A moment bootstrap for the spinless t–V model on a chain with triangles, four-rings and three sites per cell at n = 2/3

Spinless fermions move on an infinite one-dimensional lattice with sites A, B and C in each cell. Each cell's bonds, with the far end's cell offset in brackets, are of three types:
  α: A–B, B–C
  β: A–C
  γ: B–A(1), C–B(1)
Coordination numbers are 3 for A and C, and 4 for B.

  H = Σ_bonds [−t T_ij + V n_i n_j],

with T_ij = c†_i c_j + h.c. and n_i = c†_i c_i. Here t = 1 and V = 6. There are n = 2/3 fermions per site, or 2 per cell, and e is the ground-state energy per site. Which families of operators raise the lower bound on e most?

Bounds on e are rounded outwards (lower ones down, upper ones up). Gaps and percentages come from the rounded bounds.

For any operators O_a, the matrix ⟨O_a† O_b⟩ is positive semidefinite. The expectation values (moments) of a ground state averaged over the symmetries of H obey this. So the least energy of all symmetric moments that do, and that have the given density, is a lower bound, which a sum of squares certifies. Sites are named by position, so B1 is site B of cell 1. The equations of motion
  [c(A1), H] = −[c(B0) + c(B1) + c(C1)] + 6 [n(B0) + n(B1) + n(C1)] c(A1),
  [c(B1), H] = −[c(C0) + c(A1) + c(C1) + c(A2)] + 6 [n(C0) + n(A1) + n(C1) + n(A2)] c(B1)
suggest which O to try.

Positive density matrices on single bonds, kept throughout, give e ≥ 1.575027. At that optimum the amplitudes g = ⟨c†_i c_j⟩ around site B have Σg² = 4 × 0.265² ≈ 0.281, above Pauli's limit ⟨n⟩(1 − ⟨n⟩) = 0.169 × 0.831 ≈ 0.140. Operators are taken from windows: those of radius 0 to 5, counted in bonds, around the sites B0 C0 A1 B1 hold 4, 8, 12, 16, 20 and 24 sites. Taking as O every c_i and c†_i in the largest window gives 1.813292. With windows of radius 0, 1, 2, 3 and 5 this bound is 1.766145, 1.811212, 1.813001, 1.813284 and 1.813292.

Upper bounds come from trial states. Uncorrelated sites, filled at random, have energy 40/9. A Hartree–Fock state with about equal densities on equivalent sites gives e ≤ 1.896262. A matrix-product state of bond dimension 16 gives e ≤ 1.896091. A gap is the distance from a lower bound to 1.896091, relative to the energy 40/9 − 1.896091 ≈ 2.548353 gained over the uncorrelated sites.

Each round now tries every remaining family and keeps the best. One-site operators fill the window of radius 4, and the others that of radius 3, which has 24 bonds. Here a pair i, j is a bond; a triple i, j, k is any three connected sites; l is two bonds from i; ñ_i = n_i − ½. Adjoints are included. The 6-site ρ is the density matrix of the sites A0 B0 C0 A1 B1 C1. A ground state also has ⟨[H, O]⟩ = 0, which is tried for number-conserving O of low degree whose equation needs no new moments. Each entry is the rise of the rounded lower bound, in percent of the distance 0.082799 from 1.813292 to the upper bound, and 0 stands for anything under 0.05.
family | new moments at first | round 1 | round 2
{n_i, c†_i c_j} | 223 | 98.0 | 0
c_i c_j | 63 | 29.2 | 0
ñ_i c_j | 376 | 99.6 | kept
ñ_i ñ_j | 60 | 0 | 0
c_i c_j c_k | 285 | 0 | 0
c†_i c_l | 196 | 0 | 0
c_i c_l | 109 | 0 | 0
ñ_i c_l | 564 | 0 | 0.3
6-site ρ | 250 | 98.8 | 0.3
⟨[H, O]⟩ = 0 | 0 | no equations | 0
Most of what 6-site ρ offered in round 1 is also supplied by ñ_i c_j. Most of what {n_i, c†_i c_j} offered in round 1 is also supplied by ñ_i c_j.

In the ladder each row adds to those above it. The last columns are some uncertified means at one optimum. Sums and limits use their unrounded values.
added | moments | largest matrix | seconds for this solve alone | lower bound | gap | T_ij on α | n_i n_j on α | n_i n_j on β | T_ij on γ | n_i n_j on γ | Σg² | Pauli's limit
bonds only | 8 | 2 | <0.1 | 1.575027 | 13% | 0.530 | 0.084 | 0.831 | 0.530 | 0.084 | 0.281 | 0.140
c_i | 49 | 24 | <0.1 | 1.813292 | 3.2% | 0.231 | 0.036 | 0.927 | 0.275 | 0.036 | 0.064 | 0.068
ñ_i c_j | 425 | 72 | 0.4 | 1.895778 | 0.012% | 0.145 | 0.019 | 0.976 | 0.159 | 0.018 | 0.023 | 0.024
ñ_i c_l | 1380 | 132 | 2 | 1.896055 | 0.0014% | 0.145 | 0.018 | 0.976 | 0.158 | 0.017 | 0.023 | 0.023

From the bound 1.896055 after round 2, leaving out ñ_i c_j costs 0.082763; c_i costs 0.006378; ñ_i c_l costs 0.000277.

Result: 1.896055 ≤ e ≤ 1.896091, a gap of 0.0014%.